Ising model on the square-octagon lattice, with J₁, J₂, J₃, J₄ and J₆

The infinite square-octagon lattice consists of the integer points (x, y) with exactly one coordinate divisible by 3, with metric R² = x² + y². Each site has a spin σ = ±1, and H = Σ J σᵢσⱼ, counting each pair once, with couplings labelled by symmetry class.

class | R² | example | pairs per site
1 | 1 | (1,0) to (2,0) | 1/2
2 | 2 | (1,0) to (0,1) | 1
3 | 4 | (−1,0) to (1,0) | 1/2
4 | 5 | (2,0) to (0,1) | 2
6 | 9 | (−2,0) to (1,0) | 1

Bound the ground-state energy per site, E₀, for (J₁, J₂, J₃, J₄, J₆) = (3, 2, 2, 1, 1), (−2, −1, 2, −1, 1), (5, 3, 3, 1, −1), (−5, −2, 1, −1, 1) and (−4, 2, 1, 1, 1).

With spatial averages C = ⟨σᵢσⱼ⟩, the energy per site is E = (1/2)J₁C₁ + J₂C₂ + (1/2)J₃C₃ + 2J₄C₄ + J₆C₆. An inequality that holds in every state of a small cluster can be averaged over all the cluster's symmetry images. That makes it a linear constraint on these moments in any configuration, periodic or not. Below, a, b, c, … are the values on a cluster's sites, in order, and brackets give the classes of their pairs. Each step adds a constraint that the last optimum violates, and minimizes E again. The steps were picked from a wider search, with the final certificate known.

For (3, 2, 2, 1, 1), E = (3/2)C₁ + 2C₂ + C₃ + 2C₄ + C₆. Term by term, E ≥ −15/2 at the moments (C₁, C₂, C₃, C₄, C₆) = (−1, −1, −1, −1, −1).
On the triangle a (1,0), b (2,0), c (0,1) [ab in class 1; ac in 2; bc in 4], ⟨(a+b+c)²⟩ = 3 + 2C₁ + 2C₂ + 2C₄ ≥ 1, as the sum is odd, so L₁ = 1 + C₁ + C₂ + C₄ ≥ 0. It was −2 at the last optimum; now linear programming gives E ≥ −9/2 at (1, −1, −1, −1, −1).
On the triangle a (−2,0), b (1,0), c (0,1) [bc in 2; ac in 4; ab in 6], (a+b+c)² ≥ 1 gives L₂ = 1 + C₂ + C₄ + C₆ ≥ 0. It was −2; now E ≥ −7/2 at (−1, −1, −1, 1, −1).
On (−1,0), (1,0), (2,0) [bc in 1; ab in 3; ac in 6], (a+b+c)² ≥ 1 gives L₃ = 1 + C₁ + C₃ + C₆ ≥ 0. It was −2; now E ≥ −3 at (0, −1, −1, 0, 0).
On (−1,0), (1,0), (0,1) [ac, bc in 2; ab in 3], (a+b+c)² ≥ 1 gives L₄ = 1 + 2C₂ + C₃ ≥ 0. It was −2, but (0, 0, −1, −1, 0) still reaches −3.
On (−1,0), (1,0), (0,2) [ab in 3; ac, bc in 4], (a+b+c)² ≥ 1 gives L₅ = 1 + C₃ + 2C₄ ≥ 0. It was −2; now E ≥ −5/2 at (−1/3, −1/3, −1/3, −1/3, −1/3).
On a (0,−1), b (−1,0), c (1,0), d (2,0), e (0,1) [cd in 1; ab, ac, be, ce in 2; ae, bc in 3; ad, de in 4; bd in 6], ⟨(a+b+c+d+e)²⟩ = 5 + 2C₁ + 8C₂ + 4C₃ + 4C₄ + 2C₆ ≥ 1, so L₆ = 2 + C₁ + 4C₂ + 2C₃ + 2C₄ + C₆ ≥ 0. It was −4/3; now E ≥ −9/4 at (−1/2, 0, 0, −1/2, −1/2).
The certificate is E + 9/4 = (7/8)L₁ + (3/8)L₂ + (7/16)L₃ + (3/16)L₅ + (3/16)L₆, in which no term is negative. From above, a search of periodic cells suggests σ = −1 only where 2x + 3y ≡ 0, 1, 2, 3, 5, 10 mod 12 (16-site cell). Per cell 6 of 8, 8 of 16, 4 of 8, 24 of 32 and 12 of 16 pairs are antiparallel, which matches the optimum, so E₀ = −9/4.
Relative to the ordering energy (a uniformly random configuration’s energy minus this one’s), 9/4, the gap went 233%, 100%, 56%, 33%, 33%, 11%, 0, and dropping one constraint reopens it to 26% (L₁), 11% (L₂), 26% (L₃), 11% (L₅) or 11% (L₆). For general couplings the multipliers are (3J₁ − 2J₃ + 4J₄ − 2J₆)/8 on L₁, (4J₄ + 6J₆ − J₁ − 2J₃)/8 on L₂, (3J₁ − 4J₂ + 2J₃ − 4J₄ + 6J₆)/16 on L₃, (2J₃ + 12J₄ − J₁ − 4J₂ − 2J₆)/16 on L₅ and (4J₂ + 2J₃ − J₁ − 4J₄ − 2J₆)/16 on L₆. Varying J₂ alone, the proof holds for 5/4 ≤ J₂ ≤ 11/4. Below 5/4 the structure is beaten by σ = −1 only where x + y ≡ 0 mod 2 (8-site cell), with moments (−1, 1, 1, −1, −1). Above 11/4 it is beaten by σ = −1 only where 3x + y ≡ 0, 1, 5 mod 6 (8-site cell), with moments (−1, −1, 1, 1, −1).

For (−2, −1, 2, −1, 1), E = −C₁ − C₂ + C₃ − 2C₄ + C₆. With L₁ to L₆, E ≥ −6 at (1, 1, −1, 1, −1).
On the sites of L₂, (a+b−c)² ≥ 1 gives L₇ = 1 − C₂ − C₄ + C₆ ≥ 0. It was −2; now E ≥ −4 at (1, 1, −1, 1, 1).
On the sites of L₃, (a+b−c)² ≥ 1 gives L₈ = 1 − C₁ + C₃ − C₆ ≥ 0. It was −2; now E ≥ −10/3 at (1, −1/3, −1/3, 1, −1/3).
On the sites of L₁, (a−b+c)² ≥ 1 gives L₉ = 1 − C₁ + C₂ − C₄ ≥ 0. It was −4/3; now E ≥ −3 at (1, 0, −1, 0, −1).
The certificate is E + 3 = (1/4)L₄ + (7/4)L₇ + (3/4)L₈ + (1/4)L₉. Take σ = −1 only where x − y ≡ 1, 2 mod 6 (8-site cell). Per cell 0 of 4, 4 of 8, 4 of 4, 8 of 16 and 8 of 8 pairs are antiparallel, which matches the optimum, so E₀ = −3.
Relative to the ordering energy, 3, the gap went 100%, 33%, 11%, 0, and dropping one constraint reopens it to 100% (L₇), 33% (L₈) or 11% (L₉). Dropping just L₄ costs nothing. The simpler choice of σ = +1 everywhere has moments (1, 1, 1, 1, 1), so the certificate's nonzero term is L₄ = 4, and it lies (1/4)·4 = 1 above the lower bound.

For (5, 3, 3, 1, −1), E = (5/2)C₁ + 3C₂ + (3/2)C₃ + 2C₄ − C₆. With L₁ to L₉, E ≥ −5 at (−1, 0, −1, 0, 1).
The certificate is E + 5 = 2L₁ + (1/2)L₄ + (1/2)(1 + C₁) + (1 + C₃) + (1 − C₆). Take σ = −1 only where x − y ≡ 2 mod 3 (4-site cell). Per cell 2 of 2, 2 of 4, 2 of 2, 4 of 8 and 0 of 4 pairs are antiparallel, which matches the optimum, so E₀ = −5.
Relative to the ordering energy, 5, dropping one constraint reopens the gap to 10% (L₁). Dropping just L₄ costs nothing. As C₄ = L₁ − (1/2)L₄ − (1 + C₁) + (1/2)(1 + C₃), any configuration within ε of E₀ has −2ε ≤ C₄ ≤ (1/2)ε.

For (−5, −2, 1, −1, 1), E = −(5/2)C₁ − 2C₂ + (1/2)C₃ − 2C₄ + C₆. With L₁ to L₉, E ≥ −5 at (1, 1, 1, 1, 1).
The certificate is E + 5 = (3/2)L₇ + (1/2)L₈ + 2(1 − C₁) + (1/2)(1 − C₂) + (1/2)(1 − C₄). Take σ = +1 everywhere. Per cell 0 of 2, 0 of 4, 0 of 2, 0 of 8 and 0 of 4 pairs are antiparallel, which matches the optimum, so E₀ = −5.
Relative to the ordering energy, 5, dropping one constraint reopens the gap to 60% (L₇) or 20% (L₈). For general couplings the multipliers are (J₃ + 2J₆)/2 on L₇, J₃/2 on L₈, (−J₁ − J₃)/2 on (1 − C₁), (−2J₂ − J₃ − 2J₆)/2 on (1 − C₂) and (−J₃ − 4J₄ − 2J₆)/2 on (1 − C₄). Varying J₃ alone, the proof holds for 0 ≤ J₃ ≤ 2. Above 2 the structure is beaten by σ = −1 only where x − y ≡ 1, 2 mod 6 (8-site cell), with moments (1, 0, −1, 0, −1).

For (−4, 2, 1, 1, 1), E = −2C₁ + 2C₂ + (1/2)C₃ + 2C₄ + C₆. With L₁ to L₉, E ≥ −9/2 at (1, −1, 1, −1, 1).
The certificate is E + 9/2 = L₂ + (1/2)L₄ + 2(1 − C₁) + (1 + C₄). Take σ = −1 only where x ≡ 0 mod 3 (4-site cell). Per cell 0 of 2, 4 of 4, 0 of 2, 8 of 8 and 0 of 4 pairs are antiparallel, which matches the optimum, so E₀ = −9/2.
Relative to the ordering energy, 9/2, dropping one constraint reopens the gap to 22% (L₂). Dropping just L₄ costs nothing. For general couplings the multipliers are J₆ on L₂, J₃/2 on L₄, −J₁/2 on (1 − C₁), J₂ − J₃ − J₆ on (1 + C₂) and 2J₄ − J₆ on (1 + C₄). Varying J₆ alone, the proof holds for 0 ≤ J₆ ≤ 1.

The searches whose results were kept took under 0.01 s, with candidate clusters and inequalities already listed.